Temple and Schur bounds for Mn₄Ni as a 5-site fragment of the square lattice

Sites 1, 3, 4, 5 are Mn²⁺ (s = 5/2); site 2 is Ni²⁺ (s = 1). H = Σ J Sᵢ·Sⱼ over 5 bonds (model values, cm⁻¹):
J = 2 on 1–2, 1–4, 2–3, 2–5, 4–5
Bound E(S), the lowest energy of total spin S, and find the ground state's spin.

Bounds are rounded outwards (lower ones down, upper ones up), and the squared elements w and the terms of Schur's sum are rounded up. Errors and differences come from the printed numbers.

With S(…) summing spins, H is H₀ = 2 S(1,5)·S₄ + 2 S(1,3,4,5)·S₂ plus V = −2 S₂·S₄. If S(1,5), S(1,4,5) and S(1,3,4,5) have spins a, b and c, H₀ has Kambe's levels ε = −a(a+1) + b(b+1) − c(c+1) + S(S+1) − 10.75. Also −2 S₂·S₄ ≥ −2×1×(5/2) = −5.

By Weyl, a sector's nth level is at least its nth ε − 5; ρ is this bound for n = 2. Its first Kambe state has ⟨H⟩ = η ≥ E, where each bond of V adds J × projection factors × the dot product of the groups it joins. V's squared elements w to other states follow from 6j symbols, and only nonzero ones are listed. Temple gives E ≥ η − Σw/(ρ − η) if η < ρ. The Schur complement gives E ≥ L if L < ρ and Σ w/(ε − 5 − L) ≤ η − L.

S = 4, 69 multiplets: (a, b, c) = (5, 5/2, 5) at ε = −42, (5, 7/2, 5) at −35, (5, 5/2, 4) at −32, (4, 5/2, 5) at −32, …
  η = −42 − 2×(−5/14)×(−6) = −324/7, between −46.2858 and −46.2857, and ρ = −40.
  To (5, 7/2, 5) at −35: w = 2²×27/49 < 2.205
  To (5, 5/2, 4) at −32: w = 2²×275/441 < 2.495
  To (5, 7/2, 4) at −25: w = 2²×4/147 < 0.1089
  Temple: E ≥ −46.2858 − 4.8089/6.2857 ≥ −47.051, worse than Weyl's −47.
  Schur: L = −46.867 works, as 2.205/6.867 + 2.495/9.867 + 0.1089/16.867 ≤ 0.3212 + 0.2529 + 0.0065 = 0.5806 ≤ 0.5812.

S = 3, 69 multiplets: (a, b, c) = (5, 5/2, 4) at ε = −40, (4, 3/2, 4) at −35, (5, 7/2, 4) at −33, (5, 5/2, 3) at −32, …
  η = −40 − 2×(−5/14)×(−5) = −305/7, between −43.5715 and −43.5714, and ρ = −40.
  To (5, 7/2, 4) at −33: w = 2²×825/784 < 4.21
  To (5, 5/2, 3) at −32: w = 2²×375/343 < 4.374
  To (5, 7/2, 3) at −25: w = 2²×405/5488 < 0.2952
  Temple: E ≥ −43.5715 − 8.8792/3.5714 ≥ −46.058, worse than Weyl's −45.
  Schur: L = −44.776 works, as 4.21/6.776 + 4.374/7.776 + 0.2952/14.776 ≤ 0.6214 + 0.5625 + 0.02 = 1.2039 ≤ 1.2045.

Diagonalization certifies −46.60543 ≤ E(4) ≤ −46.60542. Errors from that upper end, relative to η − E ≈ −46.2857 + 46.60542 = 0.31972, with Schur and Ritz keeping the lowest Kambe states exactly:
  Weyl: ≥ −47 (123%)
  Temple: ≥ −47.051 (139%)
  1 state: ≥ −46.867 (82%), ≤ −46.2857 (100%)
  2 states: ≥ −46.653 (15%), ≤ −46.501 (33%)
  4 to 5 states: ≥ −46.6115 (1.9%), ≤ −46.595 (3.3%)
  10 states: ≥ −46.60549 (0.022%), ≤ −46.60525 (0.053%)
Second-order perturbation theory, −46.2857 − 2.205/7 − 2.495/10 − 0.1089/17 ≈ −46.857, is too low by 79% of η − E.

For other spins Weyl gives E(2) ≥ −43 from (5, 5/2, 3), E(5) ≥ −42 from (5, 7/2, 6), E(1) ≥ −41 from (5, 5/2, 2), and no less for the rest. So S = 4 is lowest, by between −44.776 + 46.60542 = 1.82942 and −43.5714 + 46.60543 = 3.03403 cm⁻¹.